Is there a gap in a qutrit chain with the moves 01 ↔ 10, 02 ↔ 11 ↔ 20 and 12 ↔ 21?

Each site of an infinite chain has the states |0⟩, |1⟩, |2⟩, and H = Σhᵢ, where hᵢ acts on 2 consecutive sites as P₁ + P₂ + P₃ + P₄, with orthogonal projectors on
P₁: |01⟩ − 2|10⟩
P₂: |02⟩ − |11⟩ + |20⟩
P₃: 2|12⟩ − |21⟩
P₄: |22⟩
Bound Δ, the infimum of the positive spectrum over all finite defects and domain walls between zero-energy states.

All bounds are rounded outwards (lower ones down, upper ones up).

The moves conserve the count N(1) + 2N(2). Up to period 3, the repeating pattern on which no term acts is 0.

Upper bounds. H maps a finite defect in such patterns only to other shapes and positions of it, and any positive level among these is at least Δ (z is the Bloch phase per step, tried at ±1). A search of hundreds of defects for low levels gave these examples:
- …000 1 000… only hops, in steps of 1. On it 5H = 5 − 2z − 2z⁻¹. At z = 1 this is 1/5.
- …000 1100002 000… reaches more than 1000 shapes. Keeping 3, 10, 40, 200, 1000 of them, always adding the narrowest neighbour (widths up to 7, 7, 7, 10, 18), and minimizing ⟨H²⟩/⟨H⟩, which ignores zero modes, gives Δ ≤ 1.50, 0.474, 0.306, 0.115, 0.0377, the last at z = 1.

On 3 sites, h₁+h₂ splits the strings on which it acts into connected classes:
001 010 100: [[1,−2,0], [−2,5,−2], [0,−2,4]]/5, eigenvalues 0, 3/5, 7/5
002 011 020 101 110 200: [[5,−5,5,0,0,0], [−5,8,−5,−6,0,0], [5,−5,10,0,−5,5], [0,−6,0,15,−6,0], [0,0,−5,−6,17,−5], [0,0,5,0,−5,5]]/15, characteristic polynomial x²(x − 1)²(225x² − 450x + 89), eigenvalues 0 (×2), (15 − 2√34)/15, 1 (×2), (15 + 2√34)/15
012 021 102 111 120 201 210: [[15,−6,−6,0,0,0,0], [−6,8,0,−5,0,5,0], [−6,0,17,−5,5,0,0], [0,−5,−5,10,−5,−5,0], [0,0,5,−5,17,0,−6], [0,5,0,−5,0,8,−6], [0,0,0,0,−6,−6,15]]/15, characteristic polynomial x(5x − 3)(5x − 7)(225x⁴ − 900x³ + 1139x² − 478x + 18), eigenvalues 0, 0.0417, 3/5, 0.861, 1.14, …
022 112 121 202 211 220: [[20,−5,0,5,0,0], [−5,17,−6,−5,0,0], [0,−6,15,0,−6,0], [5,−5,0,10,−5,5], [0,0,−6,−5,8,−5], [0,0,0,5,−5,20]]/15, characteristic polynomial 225x⁶ − 1350x⁵ + 3089x⁴ − 3356x³ + 1733x² − 354x + 9, eigenvalues 0.0294, 0.495, 0.728, 1.27, …
122 212 221: [[9,−2,0], [−2,5,−2], [0,−2,6]]/5, eigenvalues 3/5, 7/5, 2
222: 2

Lower bounds. Let εₘ be the least nonzero level of m consecutive terms with open ends. Terms more than 1 apart commute, so their products are ≥ 0, and ‖h‖ ≤ 1. Squaring the block and adding its translates, as Knabe did, then gives Δ ≥ (mεₘ − 1)/(m − 1), which no length below makes positive. A semidefinite program also looks for a γ for which H² − γH splits into positive m-term pieces and positive distant products, so Δ ≥ γ.
m | largest matrix | εₘ ≥ | in the class of | unknowns in the program | γ | seconds
2 | 7 | 0.0294 | 022 | 4 | fails (≈ −0.92) | 0.02
3 | 19 | 0.0153 | 0022 | 62 | fails (≈ −0.041) | 0.04
4 | 51 | 0.00991 | 00022 | 554 | fails (≈ −0.0043) | 0.2
5 | 141 | 0.00713 | 000022 | 4533 | none | 26

So Δ ≤ 0.0377, and none of these lower bounds is positive.